Building the Kantorovich potential of six electrons on 11 sites of a honeycomb lattice

A finite lattice model has six electrons, at most one per site. Along two unit vectors at 60°, the sites are A (3,0), B (5,0), C (3,1), D (4,1), E (1,2), F (2,2), G (0,3), H (2,3), J (0,4), K (1,4), L (1,5):

     A   B
      C D
   E F
  G   H
   J K
      L

The Coulomb pair energy 60/r is rounded to w = 60, 35, 30, 23, 20, 17, 17, 15, 14, 13 at squared distances r² = 1, 3, 4, 7, 9, 12, 13, 16, 19, 21. The mean occupations are ρ = A 0.3, B 0.1, C 0.8, D 0.5, E 0.8, F 0.9, G 0.5, H 0.9, J 0.4, K 0.6, L 0.2. A plan is a mixture of configurations (lists of occupied sites) with these means, and V is the least mean repulsion of any plan. No quantum state with these occupations has less.

The pair energies are
   B  C  D  E  F  G  H  J  K  L
A 30 60 35 30 35 20 23 17 17 14
B    35 60 17 23 14 20 13 15 13
C       60 35 60 23 35 20 23 17
D          23 35 17 30 17 20 17
E             60 60 35 35 30 20
F                35 60 30 35 23
G                   30 60 35 23
H                      35 60 35
J                         60 35
K                            60

Given any potential u on the sites, call a configuration's repulsion minus its sum of u its net energy. If c is the lowest of the 462 net energies, averaging gives V ≥ c + Σ u_i ρ_i. Start from the Hartree potential Σ_{j≠i} w_ij ρ_j, rounded: u = A 175, B 143, C 202, D 172, E 202, F 235, G 190, H 206, J 190, K 198, L 157. The lowest is ABFGHL, with c = 398 − 175 − 143 − 235 − 190 − 206 − 157 = −708, so V ≥ −708 + 1194.1 = 486.1.

If every lowest configuration has at most k electrons in a set S, but ρ(S) > k, raising u on S by δ gains δ(ρ(S) − k), until a fuller configuration ties. Each step scans many sets for an S with a large gain. It lists the configurations that are lowest, then one that ties with them soonest and its present net energy.
1. S = CEFGHK has ρ = 4.5 but gets 3 from ABFGHL. ABFGHK has 4 there, at 452 − 175 − 143 − 235 − 190 − 206 − 198 = −695, so δ = 13. Now u = (175, 143, 215, 172, 215, 248, 203, 219, 190, 211, 157), c = −747, V ≥ 505.6.
2. S = ACEFH has ρ = 3.7 but gets 3 from ABFGHK, ABFGHL. ABEFHJ has 4 there, at 463 − 175 − 143 − 215 − 248 − 219 − 190 = −727, so δ = 20. Now u = (195, 143, 235, 172, 235, 268, 203, 239, 190, 211, 157), c = −807, V ≥ 519.6.
3. S = CDEF has ρ = 3 but gets at most 2 from ABEFHJ, ABFGHK, ABFGHL. ADEFHJ has 3 there, at 500 − 195 − 172 − 235 − 268 − 239 − 190 = −799, so δ = 8. Now u = (195, 143, 243, 180, 243, 276, 203, 239, 190, 211, 157), c = −823, V ≥ 527.6.
4. S = CDEFGHJK has ρ = 5.4 but gets at most 5 from ABEFHJ, ADEFHJ. CDEFGK has 6 there, at 551 − 243 − 180 − 243 − 276 − 203 − 211 = −805, so δ = 18. Now u = (195, 143, 261, 198, 261, 294, 221, 257, 208, 229, 157), c = −913, V ≥ 534.8.
5. S = FHKL has ρ = 2.6 but gets 2 from ADEFHJ, CDEFGK. ADFGHK has 3 there, at 487 − 195 − 198 − 294 − 221 − 257 − 229 = −907, so δ = 6. Now u = (195, 143, 261, 198, 261, 300, 221, 263, 208, 235, 163), c = −925, V ≥ 538.4.
6. S = CDFHL has ρ = 3.3 but gets 3 from ADEFHJ, ADFGHK, CDEFGK, CEFGHK. CDEFHJ has 4 there, at 570 − 261 − 198 − 261 − 300 − 263 − 208 = −921, so δ = 4. Now u = (195, 143, 265, 202, 261, 304, 221, 267, 208, 235, 167), c = −937, V ≥ 539.6.
7. S = B has ρ = 0.1 but gets none from ADEFHJ, ADFGHK, CDEFGK, CDEFHJ, CEFGHK, CEFHJL. BCEFHJ has 1 there, at 513 − 143 − 265 − 261 − 304 − 267 − 208 = −935, so δ = 2. Now u = (195, 145, 265, 202, 261, 304, 221, 267, 208, 235, 167), c = −937, V ≥ 539.8.
8. S = ABCDEHKL has ρ = 4.2 but gets 4 from ADEFHJ, ADFGHK, BCEFHJ, CDEFGK, CDEFHJ, CEFGHK, CEFHJL. ADEFHK has 5 there, at 528 − 195 − 202 − 261 − 304 − 267 − 235 = −936, so δ = 1. Now u = (196, 146, 266, 203, 262, 304, 221, 268, 208, 236, 168), c = −941, V ≥ 540.
9. S = AC has ρ = 1.1 but gets 1 from ADEFHJ, ADEFHK, ADFGHK, BCEFHJ, CDEFGK, CDEFHJ, CEFGHK, CEFHJL. ACFGHK has 2 there, at 551 − 196 − 266 − 304 − 221 − 268 − 236 = −940, so δ = 1. Now u = (197, 146, 267, 203, 262, 304, 221, 268, 208, 236, 168), c = −942, V ≥ 540.1.
10. S = BCDHKL has ρ = 3.1 but gets at most 3 from ACFGHK, ADEFHJ, ADEFHK, ADFGHK, BCEFHJ, CDEFGK, CDEFHJ, CEFGHK, CEFHJL. CDEGHK has 4 there, at 516 − 267 − 203 − 262 − 221 − 268 − 236 = −941, so δ = 1. Now u = (197, 147, 268, 204, 262, 304, 221, 269, 208, 237, 169), c = −945, V ≥ 540.2.

The lowest configurations can now be mixed into ρ, and such a plan attains the bound:
probability | configuration | repulsion | sum of u
0.2 | CEFHJL | 535 | 1480
0.1 | ACFGHK | 551 | 1496
0.1 | ADEFHK | 528 | 1473
0.1 | ADFGHK | 487 | 1432
0.1 | BCEFHJ | 513 | 1458
0.1 | CDEFGK | 551 | 1496
0.1 | CDEFHJ | 570 | 1515
0.1 | CDEGHK | 516 | 1461
0.1 | CEFGHK | 616 | 1561
Hence V = 0.2·535 + 0.1·551 + 0.1·528 + 0.1·487 + 0.1·513 + 0.1·551 + 0.1·570 + 0.1·516 + 0.1·616 = 540.2, which is 56.91 below the mean field, Σ_{i<j} w_ij ρ_i ρ_j = 597.11. Relative to that 56.91, the gap was 95% initially, 36% after step 2, 3.2% after step 5, 0.35% after step 8 and 0.18% after step 9.